Three proposed lower bounds for 5 electrons (4 up, 1 down) in a 3D trap

In the 3D continuum and in oscillator units, 5 electrons (4 up, 1 down) have H = Σ (pᵢ² + rᵢ²)/2 + Σ 3/(2rᵢⱼ), with ten pairs. E is the lowest energy.
Test these claims.
(a) Use 1/r ≥ 3/(2·2.5) − r²/(2·2.5³) and Σ rᵢⱼ² ≤ 5Σ rᵢ², then fill the softened oscillator: E ≥ (21/2)·√(1 − 7.5/2.5³) + 22.5/2.5.
(b) The oscillator shells give at least 21/2, and by convexity the classical potential energy is at least 22.5/7.5^(1/3), so E ≥ 21/2 + 22.5/7.5^(1/3).
(c) The ground state without repulsion, at 21/2, has a mean rᵢⱼ² of 9/2. By Jensen's inequality E ≥ 21/2 + 15/√(9/2).

Final and intermediate bounds are rounded outwards (lower ones down, upper ones up) unless marked otherwise, with their coefficients rounded in the safe direction. Gaps come from the printed bounds.

1. A determinant. Fill the unit oscillator's orbitals, labelled by Cartesian quanta: (0,0,0) (1,0,0) (0,1,0) (0,0,1) for spin up; (0,0,0) for spin down. The pair distribution follows from the form factors ⟨a|e^(ik·r)|b⟩, quoted without e^(−x/2), where x = k²/2. Each mode contributes the Laguerre polynomial Lₙ(y) on the diagonal, and the squared modulus (m!/n!)y^(n−m)[Lₘ^(n−m)(y)]² between m < n quanta, with y half the square of that component of k. The squared form factors between different orbitals average to x/3 for (0,0,0)(1,0,0), (0,0,0)(0,1,0), (0,0,0)(0,0,1); x²/15 for (1,0,0)(0,1,0), (1,0,0)(0,0,1), (0,1,0)(0,0,1).
Averaged over directions, the square of the diagonal form factors' sum is 25 − 10x + x².
Exchange removes the sum of all squared moduli, 4 + x² (spin up) and 1 (spin down).
Halving the rest, Σ⟨e^(ik·rᵢⱼ)⟩ = (10 − 5x)e^(−x). By Fourier transformation, xʲe^(−x) adds to ⟨rˢ⟩ the Gaussian's value times (−s/2)(1 − s/2)…(j − 1 − s/2).
In Σ⟨1/rᵢⱼ⟩ the powers of x count as 1, 1/2 times √(2/π), which gives (10 − 5/2)·√(2/π) ≤ 5.9842.
No particle can lose a quantum, so the centre of mass is in its ground state, and the relative motion has the oscillator energy 3 + 6 = 9, half of it kinetic.

2. The upper bound. Stretching only the relative coordinates by t gives ⟨H⟩ ≤ 3/2 + 9/(2t²) + 9t²/2 + 8.9763/t. At t = 1.22, E ≤ 18.579.

3. A bound that holds. 1/r is convex in r², so 1/r ≥ 3/(2d) − r²/(2d³) for any d > 0, which leaves a solvable oscillator. The sum of rᵢⱼ² is the particle number times the sum of squared distances from the centre of mass, so only the relative modes soften, to a frequency Ω. Here Ω² = 1 − 7.5/d³ and the constant is 22.5/d. Filling shells, the relative modes give at least 9Ω. At and near the optimized d:
d = 2.2: Ω = √(1 − 7.5/2.2³) ≥ 0.5437 and E ≥ 3/2 + 9·0.5437 + 22.5/2.2 ≥ 16.620
d = 2.5: Ω = √(1 − 7.5/2.5³) ≥ 0.7211 and E ≥ 3/2 + 9·0.7211 + 22.5/2.5 ≥ 16.989
d = 3.1: Ω = √(1 − 7.5/3.1³) ≥ 0.8650 and E ≥ 3/2 + 9·0.8650 + 22.5/3.1 ≥ 16.543

4. The claims.
(a) comes to 16.571 (rounded down), and is sound. It softens the centre of mass too, which step 3 avoids.
(b) comes to 21.994 (rounded down), and is false: the trial state lies at least 3.415 below it. Both numbers use the whole trap.
(c) comes to about 17.571, which the bounds here don't decide. The argument fails. Jensen's inequality needs the mean rᵢⱼ² of the interacting state, which is free to expand.

Result: 16.989 ≤ E ≤ 18.579. Relative to the trial energy's rise above the free level, 18.579 − 21/2 = 8.079, the gaps are 19.7% (tangent) and 24.9% (claim (a)).